How a Zeeman field on Ge polarizes the rest of HGeCl

HGeCl lies in the yz plane, with z pointing from Ge to Cl and H on the +y side. It has Ge–H = 1.61 Å, Ge–Cl = 2.21 Å and ∠HGeCl = 95°. Ĥ is the Coulomb Hamiltonian of 12 electrons (38 more are frozen) in 9 orbitals: 15a′² 16a′² 17a′² 6a″² 18a′² 19a′² of Hartree–Fock (RHF) in cc-pVDZ, and the 3 virtual combinations closest to the STO-3G space. Its rounded integrals define a finite-basis problem, not the continuum one. Energies are in Eh, with totals counted from E(RHF) = −2535.436 Eh. The Fock levels are 15a′ −1.071 (91% on Cl), 16a′ −0.674 (61% on Ge), 17a′ −0.494 (58% on Cl), 6a″ −0.458 (95% on Cl), 18a′ −0.455 (83% on Cl), 19a′ −0.355 (62% on Ge), 7a″ 0.074 (95% on Ge), 20a′ 0.231 (75% on Ge) and 21a′ 0.374 (56% on Ge). Percentages are uncertified weights of orbitals on atoms and, below, of vectors in excitations i → a of the RHF determinant (only the largest are listed).

ψ is the lowest of 1316 ¹A′ states (in Cs), with energy E₀. Let O_b be the valence spin S_z on atom b, in Löwdin-orthogonalized projections of the valence STO-3G functions. Adding −εO_a to Ĥ, where a is Ge, changes ⟨O_b⟩ by εR_b to first order. Bound R_b, first when b is H. Bounds are rounded outwards. Widths are taken from the printed bounds; other table entries, intermediate steps and diagnostics use unrounded values.

As an exception, the self-response's ratio to the uncoupled one comes from the printed numbers. Its range is rounded outwards.

R_b = 2⟨f|K⁻¹|g⟩, where K = Ĥ − E₀, and f and g are O_aψ and O_bψ, both triplets. An untimed diagonalization, then verified, supplies ψ and the gap in K ⪰ Δ for each symmetry in which f has a part:
symmetry | states | lowest state | Δ | f consists of | ‖f‖ | ‖g‖ | ⟨f, g⟩
³A′ | 1680 | 89% 6a″ → 7a″ | 0.248 | 18% 16a′ → 21a′ and 17% 17a′ → 20a′ | 0.5417 | 0.3848 | −0.1469

For any x and y, with residuals r = f − Kx and s = g − Ky, J = ⟨f, y⟩ + ⟨x, s⟩ is off by ⟨r|K⁻¹|s⟩. As ‖2K⁻¹ − 1/Δ‖ ≤ 1/Δ, R_b lies in 2J + (⟨r, s⟩ ± ‖r‖‖s‖)/Δ (Barnsley–Robinson). With x = y = 0 this is (−0.1469 ± 0.5417×0.3848)/0.248 ≈ [−1.44, 0.25]. Taking x = f/ω, with f's mean excitation energy ω = 0.411, and y likewise, gives −0.7152 + (−0.01119 ± 0.2241×0.09885)/0.248 ≈ [−0.85, −0.67]. Later rows make J stationary in larger spaces: the span of O_cψ over all atoms c, or excitations of the determinant. Widths are relative to the uncertified R_b = −0.753.
x and y | dimension | ms | 2J | centre shift | ± | R_b | relative width | R_a
x = y = 0 | 0 | 8 | 0 | −0.592 | 0.84 | [−1.44, 0.25] | 224% | [0.00, 2.37]
x ∝ f, y ∝ g | 1 | 15 | −0.715 | −0.045 | 0.089 | [−0.85, −0.67] | 24% | [1.42, 1.84]
span of all O_cψ | 2 | 13 | −0.715 | −0.045 | 0.089 | [−0.85, −0.67] | 24% | [1.42, 1.84]
singles | 11 | 27 | −0.67 | −0.194 | 0.309 | [−1.18, −0.55] | 84% | [1.37, 2.37]
up to doubles | 107 | 27 | −0.679 | −0.187 | 0.267 | [−1.14, −0.59] | 73% | [1.43, 2.23]
up to triples | 502 | 27 | −0.7506 | −0.0105 | 0.0156 | [−0.777, −0.745] | 4.2% | [1.590, 1.640]
up to quadruples | 1147 | 69 | −0.75247 | −0.00279 | 0.00415 | [−0.7595, −0.7511] | 1.1% | [1.594, 1.609]
up to quintuples | 1590 | 130 | −0.7530914 | −0.0000115 | 0.0000134 | [−0.753117, −0.753089] | 0.0037% | [1.596153, 1.596187]

The 2 vectors made from the correlated ψ give an interval 3.1 times narrower than the 107 excitations of the determinant.

For all atoms, beside the uncertified sum over uncoupled RHF orbitals:
b | bonds from Ge | ⟨f, g⟩ | uncoupled | x ∝ f, y ∝ g | span of all O_cψ | up to quintuples | first of all the trial spaces to fix the sign
Ge | 0 | 0.2934 | 0.607 | [1.42, 1.84] | [1.42, 1.84] | [1.596153, 1.596187] | x ∝ f, y ∝ g
Cl | 1 | −0.1465 | −0.331 | [−1.05, −0.69] | [−1.05, −0.69] | [−0.843076, −0.843058] | x ∝ f, y ∝ g
H | 1 | −0.1469 | −0.276 | [−0.85, −0.67] | [−0.85, −0.67] | [−0.753117, −0.753089] | x ∝ f, y ∝ g

The signs provably alternate with the number of bonds. By the best bounds on R_a, the self-response is 2.62 to 2.63 times the uncoupled one.